Consistent marginals for a spin-½ Heisenberg strip with three sites, one hexagon and one octagon per cell

Each cell n ∈ ℤ has spins aₙ, bₙ and cₙ of length ½ (ħ = 1), and

H = Σₙ [aₙ·bₙ + cₙ·aₙ₊₂ + aₙ·aₙ₊₁ + bₙ·cₙ₊₁].

Bound the ground-state energy per cell, e, by requiring a cluster's density matrix to look translation invariant.

Gaps and percentages come from the printed, rounded numbers, unless stated otherwise.

On the consecutive sites b₁, c₁, a₂, b₂, c₂, a₃ (written b₁…a₃), sharing each term equally among its copies gives

K = a₂·b₂ + c₁·a₃ + a₂·a₃ + b₁·c₂,

whose translates add up to H. The sectors of K begin at −(3 + √3)/2 ≈ −2.36603 for total spin 0 (5 multiplets), −1.707 for 1 (9), −0.707 for 2 (5) and 1 for 3 (1). So e ≥ −2.3661 (bounds are verified and rounded outwards). Averaged over translations, the true state has the same reduced density matrix (marginal) on b₁c₁a₂ and b₂c₂a₃, and minimizing ⟨K⟩ under that condition raises the bound to −2.2880. To see what matters, each row below requires one more operator to have the same mean on all its copies in the cluster. Each was picked for its gain and simplicity, from up to 13 tried at that step.

operator | copies' means in the previous optimal density matrix | e ≥ | part of the full gain so far
cₙ·aₙ₊₁ | 0.18, 0.00 | −2.3033 | 80%
bₙ·cₙ | 0.098, 0.022 | −2.2880 | 100%

The multipliers of these conditions add terms that cancel between translates. Rounded, they give the certificate

K′ = a₂·b₂ + c₁·a₃ + a₂·a₃ + b₁·c₂ + 0.75 c₁·a₂ − 0.75 c₂·a₃ + 0.5 b₁·c₁ − 0.5 b₂·c₂.

The sectors of K′ begin at −2.29015 for total spin 0, −1.899 for 1, −0.834 for 2 and 1 for 3. The lowest is a root of 16λ⁴ + 48λ³ + 9λ² − 49λ − 23. So e ≥ −2.2902. The last row's −2.2880 uses the multipliers before rounding, in a separate certificate.

On c₁…c₃, equal shares give −1.872, and equal marginals on c₁…c₂ and c₂…c₃ give −1.762.

operator | copies' means in the previous optimal density matrix | e ≥ | part of the full gain so far | lost if only this row is dropped (from unrounded values)
aₙ·bₙ | −0.17, −0.25 | −1.868 | 4% | 0.2%
cₙ·aₙ₊₁ | 0.24, 0.05 | −1.864 | 7% | 94%
aₙ·cₙ | −0.40, −0.11 | −1.828 | 40% | 47%
cₙ·cₙ₊₁ | −0.41, −0.10 | −1.784 | 80% | 29%
cₙ·bₙ₊₁ | −0.08, −0.50 | −1.763 | 99% | 19%

Rounded, the multipliers of these conditions give

K″ = 0.52 a₂·b₂ + 0.48 a₃·b₃ + c₁·a₃ + a₂·a₃ + b₂·c₃ + 0.72 c₁·a₂ − 0.72 c₂·a₃ − 0.2 a₂·c₂ + 0.2 a₃·c₃ − 0.14 c₁·c₂ + 0.14 c₂·c₃ + 0.12 c₁·b₂ − 0.12 c₂·b₃.

The sectors of K″ begin at −1.760 for total spin ½, −1.767 for 3/2, −0.650 for 5/2 and 1 for 7/2. So e ≥ −1.767. The last row's −1.763 uses the multipliers before rounding, and the full −1.762 uses all the conditions, in separate certificates.

Matrix-product states of bond dimension χ give e ≤ −1.188 (χ = 2), −1.357 (χ = 4), −1.489 (χ = 8), −1.506 (χ = 16) and −1.513 (χ = 32). The best product state found has −1.000, so the correlation energy is about 0.513. The table's three lower bounds impose no condition, equal means for the terms of H, and equal marginals. The gap from the third to −1.513 is given relative to the correlation energy.

best cluster tried of each length | states | no condition | terms of H | marginals | gap | time
b₁…a₃ | 64 | −2.3661 | −2.3661 | −2.2880 | 151% | 0.3 s
c₁…c₃ | 128 | −1.872 | −1.868 | −1.762 | 49% | 0.03 s
c₁…a₄ | 256 | −1.847 | −1.778 | −1.712 | 39% | 0.04 s
b₁…a₄ | 512 | −1.691 | −1.691 | −1.636 | 24% | 0.07 s
b₁…b₄ | 1024 | −1.733 | −1.686 | −1.618 | 20% | 0.2 s
a₁…b₄ | 2048 | −1.780 | −1.660 | −1.607 | 18% | 0.9 s
a₁…c₄ | 4096 | −1.804 | −1.649 | −1.607 | 18% | 7 s

Hence −1.607 ≤ e ≤ −1.513. The lower bound comes from the marginals on a₁…b₄, by a separate certificate that is not printed. On a₁…c₄, operators outside H close 31% of the gap left at −1.649.

uncertified mean | optimum on 6 spins | on 12 | trial state
aₙ·bₙ | −0.734 | −0.345 | −0.329
cₙ·aₙ₊₂ | −0.734 | −0.345 | −0.329
aₙ·aₙ₊₁ | −0.085 | −0.336 | −0.308
bₙ·cₙ₊₁ | −0.734 | −0.579 | −0.547
cₙ·aₙ₊₁ | 0.074 | 0.158 | 0.159
bₙ·cₙ | 0.074 | 0.124 | 0.121

The optimum has entropy under 0.01 bits on b₁…a₃ but 2.94 on b₁c₁a₂, a drop that no translation-invariant state can have. On a₁…c₄ the drop is 2.5 bits.